The Be–Br spin correlation in BeBr⁻ from density matrices under an energy cap

BeBr⁻ has a bond of 2.18 Å, with z pointing from Be to Br. Ĥ is the Coulomb Hamiltonian of 10 electrons (30 more are frozen) in 8 orbitals: 8σ² 9σ² 4π⁴ 10σ² of Hartree–Fock (RHF) in aug-cc-pVDZ, and the 3 virtual combinations closest to the ANO-RCC-MB space. Its rounded integrals define a finite-basis problem, not the continuum one. Energies are in mEh, with totals counted from E(RHF) = −2587.065 Eh. The Fock levels are 8σ −806 (89% on Br), 9σ −304 (83% on Br), 4π −241 (96% on Br), 10σ −53 (95% on Be), 5π 305 (96% on Be) and 11σ 457 (78% on Be). Percentages are uncertified weights of orbitals on atoms and, below, of vectors in excitations i → a of the RHF determinant (only the largest are listed).

ψ is the lowest of 328 ¹A₁ states (in C₂v), and A is the Be–Br spin correlation, the scalar product of the valence spins on the two atoms. Operators are projected on these states. Atomic orbitals are the valence ANO-RCC-MB functions, projected on the active orbitals and Löwdin-orthogonalized. Enclose ⟨A⟩ in ψ by semidefinite programs over the 352 elements of the one- and two-electron density matrices, given the electron number N, the spin S and an upper bound U on the energy. Bounds are rounded outwards. Widths are taken from the printed bounds; other table entries, intermediate steps and diagnostics use unrounded values.

On the ¹A₁ states, verified factorizations give A₋ = −3.75 ≤ A ≤ A₊ = 0. Every state has ⟨O†O⟩ ≥ 0 for O ~ aa (D), a†a† (Q) and a†a (G), and ⟨O†O + OO†⟩ ≥ 0 for aaa (T1) and a†aa (T2). For O ~ a†a that keep its spin and spatial symmetry, the eigenstate ψ also obeys 8 Brillouin equations ⟨[Ĥ, O]⟩ = 0 (B) and, being the lowest, stability, ⟨[O†, [Ĥ, O]]⟩ ≥ 0 (St). So ⟨A⟩ lies between the extremes of A over all density matrices that pass these tests and have ⟨Ĥ⟩ ≤ U; no gap is needed. With U = −30.19, from full CI, verified dual solutions give these intervals, whose widths are in units of 0.0477, the distance from RHF's −0.3734 to the uncertified true −0.4211:
conditions | largest block | seconds | energy ≥ | ⟨A⟩ | width
D and occupations ≤ 2 | 16 | 0.52 | −2653 | [−9.17, 7.51] | 350
DQ | 16 | 0.72 | −67 | [−1.05, −0.29] | 16
DQG | 24 | 1.5 | −32.3 | [−0.50, −0.37] | 2.7
DQG + B | 24 | 1.5 | −32.3 | [−0.471, −0.391] | 1.7
DQG + T1 + T2 | 160 | 41 | −30.223 | [−0.429, −0.414] | 0.31
DQG + T1 + T2 + B | 160 | 33 | −30.223 | [−0.4258, −0.4169] | 0.19

B removes 38% of the DQG width. It cannot raise the energy bound, since the relaxed set is closed under orbital rotations. T1 and T2 take the distance from that bound to U from 2.11 to 0.033, for which a square-root law predicts a width of 0.13×√(0.033/2.11) ≈ 0.016; it is 0.015. Keeping occupations between 0 and 2, DQG + B gives [−0.50, −0.36] without D, [−0.64, −0.37] without Q and [−0.96, −0.33] without G.

On states of this N and S, with the squares O†O sorted by O's spin, the DQG certificates read, with rounded multipliers, A + 0.50 ⪰ 0.0164(U − Ĥ) + squares, whose mean in ψ includes 51% from singlet G, 21% from singlet Q and 17% from triplet G; and −0.37 − A ⪰ 0.0139(U − Ĥ) + squares, whose mean in ψ includes 50% from singlet G, 21% from triplet G and 12% from singlet Q. DQG's extreme one-electron density matrices (uncertified) differ most in:
element | at the minimum | in ψ | at the maximum
4π–5π | 0.076 | 0.025 | −0.018
9σ–11σ | 0.037 | 0.017 | −0.007
8σ–11σ | 0.014 | 0.002 | −0.015
10σ–11σ | 0.032 | 0.037 | 0.048
The minimum has |⟨[Ĥ, O]⟩| = 41 for the rotation of 4π into 5π, and a violated doublet T2 condition, led by a†(10σ) a(10σ) a(5π). The maximum has |⟨[Ĥ, O]⟩| = 37 for the rotation of 9σ into 11σ, and a violated doublet T2 condition, led by a†(10σ) a(10σ) a(5π).

Looser caps give these intervals, beside the extremes over genuine states under the same cap:
cap U | all ¹A₁ states (uncertified) | DQG | DQG + B | DQG + B + St
none | – | [−4.51, A₊] | [−4.50, A₊] | [−4.49, A₊]
0 (RHF) | [−0.68, −0.23] | [−0.73, −0.22] | [−0.61, −0.28] | [−0.61, −0.29]
−29.3 (CISD) | [−0.461, −0.384] | [−0.51, −0.36] | [−0.479, −0.383] | [−0.479, −0.383]
−30.19 (full CI) | [−0.4246, −0.4177] | [−0.50, −0.37] | [−0.471, −0.391] | [−0.471, −0.391]

Under the RHF cap, DQG + B gives a narrower interval than perfect knowledge of which density matrices belong to states would. The RHF value, −0.37337, is first excluded by DQG + B, and DQG + T1 + T2 + B proves that correlation in this space lowers ⟨A⟩ by 0.0435 to 0.0525. ⟨A⟩ is negative, as DQ is the first to prove.